Lower bounds from smaller clusters, for charges (−2, +3, +3, −2, −2) of masses (1.5, 1, 1, 1, 1)

Five point charges move in continuous three-dimensional space, with H = Σ pᵢ²/2mᵢ + Σᵢ<ⱼ qᵢqⱼ/rᵢⱼ and ħ = 1. Particles 1 to 5 have charges −2, +3, +3, −2, −2 and masses 1.5, 1, 1, 1, 1. E is the bottom of the spectrum, at zero total momentum, with identical particles symmetric in space. Labels such as 12 name groups of particles. Bound E by splitting H.

Bounds are rounded outwards (lower ones down, upper ones up). Gaps, and percentages of them, come from the printed numbers.

If H is split into pieces, E is at least the sum of their ground energies. An attraction −g/r with kinetic energy νk²/2, where the momentum k is conjugate to the separation, has the ground energy −g²/(2ν). An isolated pair has ν = 1/mᵢ + 1/mⱼ:
attracting pairs | g | ν | energy alone
12, 13 | 6 | 5/3 | −10.8
24, 25, 34, 35 | 6 | 2 | −9

Drop the repulsions (14, 15, 23, 45) and divide each particle's kinetic energy equally among its attractions. Rounded down, the pairs get ν₁₂ = ν₁₃ = 2/3; ν₂₄ = ν₂₅ = ν₃₄ = ν₃₅ = 5/6, so E ≥ −½[2 × 36/(2/3) + 4 × 36/(5/6)] = −140.400. Better, particle 1 gives 0.5 to 12 and 0.5 to 13; 2 gives 0.44 to 12, 0.28 to 24 and 0.28 to 25; 3 gives 0.44 to 13, 0.28 to 34 and 0.28 to 35; 4 gives 0.5 to 24 and 0.5 to 34; 5 gives 0.5 to 25 and 0.5 to 35. Then ν₁₂ = ν₁₃ = 0.7733; ν₂₄ = ν₂₅ = ν₃₄ = ν₃₅ = 0.78, and E ≥ −½[2 × 36/0.7733 + 4 × 36/0.78] ≥ −138.862.

At zero total momentum p₁ can be eliminated, and any combination Σcₙpₙ with cⱼ − cᵢ = 1 (and c₁ = 0) is conjugate to the separation of i and j. A semidefinite program picks
k₁₂ = p₂ + 0.398p₃ + 0.549p₄ + 0.549p₅, ν₁₂ = 1.117
k₁₃ = 0.398p₂ + p₃ + 0.549p₄ + 0.549p₅, ν₁₃ = 1.117
k₂₄ = −0.367p₂ + 0.123p₃ + 0.633p₄ − 0.002p₅, ν₂₄ = 1.238
k₂₅ = −0.367p₂ + 0.123p₃ − 0.002p₄ + 0.633p₅, ν₂₅ = 1.238
k₃₄ = 0.123p₂ − 0.367p₃ + 0.633p₄ − 0.002p₅, ν₃₄ = 1.238
k₃₅ = 0.123p₂ − 0.367p₃ − 0.002p₄ + 0.633p₅, ν₃₅ = 1.238
To three decimals, Σνk² is 1.665p₂² + 1.665p₃² + 1.665p₄² + 1.665p₅² + 1.331p₂·p₃ + 1.333p₂·p₄ + 1.333p₂·p₅ + 1.333p₃·p₄ + 1.333p₃·p₅ + 1.334p₄·p₅, and twice the kinetic energy is 1.667p₂² + 1.667p₃² + 1.667p₄² + 1.667p₅² + 1.333p₂·p₃ + 1.333p₂·p₄ + 1.333p₂·p₅ + 1.333p₃·p₄ + 1.333p₃·p₅ + 1.333p₄·p₅. Unrounded, the latter minus the former is positive semidefinite. So E ≥ −½[2 × 36/1.117 + 4 × 36/1.238] ≥ −90.388.

A triple can also keep part of a repulsion. Each takes a positive part of the kinetic form, which fixes its three ν (rounded here, with their shares of the isolated values; the rest of each is spent in triples that lack that pair). Its energy is at least inf (hφ)/φ for its Hamiltonian h and any φ > 0 (Barta). Here log φ is a polynomial of 255 terms in compactified distances, and Bernstein expansions verify the infimum. With optimized shares:
123: potential −2.76/r₁₂ − 2.76/r₁₃ + 3.24/r₂₃, with ν₁₂ = 0.6621 (40%), ν₁₃ = 0.6621 (40%), ν₂₃ = 0.0475 (2.4%). Its pair 12 alone would have −5.753, and the triple is above −5.7943.
124 (and likewise 125, 134, 135): potential −1.62/r₁₂ − 1.8/r₂₄ + 2/r₁₄, with ν₁₂ = 0.4107 (25%), ν₂₄ = 0.4996 (25%), ν₁₄ = 0.0314 (1.9%). Its pair 24 alone would have −3.243, and the triple is above −3.2629.
245 (and likewise 345): potential −1.68/r₂₄ − 1.68/r₂₅ + 2/r₄₅, with ν₂₄ = 0.4702 (24%), ν₂₅ = 0.4702 (24%), ν₄₅ = 0.0168 (0.84%). Its pair 24 alone would have −3.001, and the triple is above −3.0213.
234 (and likewise 235): potential −2.52/r₂₄ − 2.52/r₃₄ + 2.88/r₂₃, with ν₂₄ = 0.7753 (39%), ν₃₄ = 0.7753 (39%), ν₂₃ = 0.0237 (1.2%). Its pair 24 alone would have −4.095, and the triple is above −4.2637.
So E ≥ −5.7943 − 4 × 3.2629 − 2 × 3.0213 − 2 × 4.2637 ≥ −33.416.

From above, 300 correlated Gaussians give E ≤ −25.414, in ball arithmetic. Relative to that energy:
pieces | E ≥ | gap | seconds
pairs, equal shares | −140.400 | 452% | –
pairs, tuned shares | −138.862 | 446% | –
pairs, mixed momenta | −90.388 | 256% | 0.03
triples | −33.416 | 31% | 76
Thus −33.416 ≤ E ≤ −25.414, from the row for triples. Triples close 88% of the gap that pairs leave.

The rest is uncertified. The triples' own trial energies add up to −33.219, so up to about 2.5% of their gap comes from bounding them, and the rest from the splitting. With the repulsions dropped, the best triples would give about −87.6. In the Gaussian state the repulsion is 13.1 (14, 15), 14.0 (23) and 6.08 (45), or 51% of the pairs' gap of 64.974. Each triple's mean in that state exceeds its bound. The last column is the loss, relative to |E|, of the best splitting without that triple and its copies.
triple | mean | excess, over all copies | loss without it
123 | −5.0117 | 0.7826 | 18%
124 (×4) | −2.3639 | 3.5960 | 56%
245 (×2) | −2.0574 | 1.9278 | 21%
234 (×2) | −3.4163 | 1.6948 | 40%

The relaxations' optimal ⟨1/r⟩, beside the Gaussian state's:
pairs | coupling | pairs' optimum | triples' optimum | Gaussians
12, 13 | −6 | 5.37 | 2.8 | 2.59
14, 15 | +4 | dropped | 1.2 | 1.64
23 | +9 | dropped | 1.2 | 1.55
24, 25, 34, 35 | −6 | 4.85 | 2.4 | 2.21
45 | +4 | dropped | 1.0 | 1.52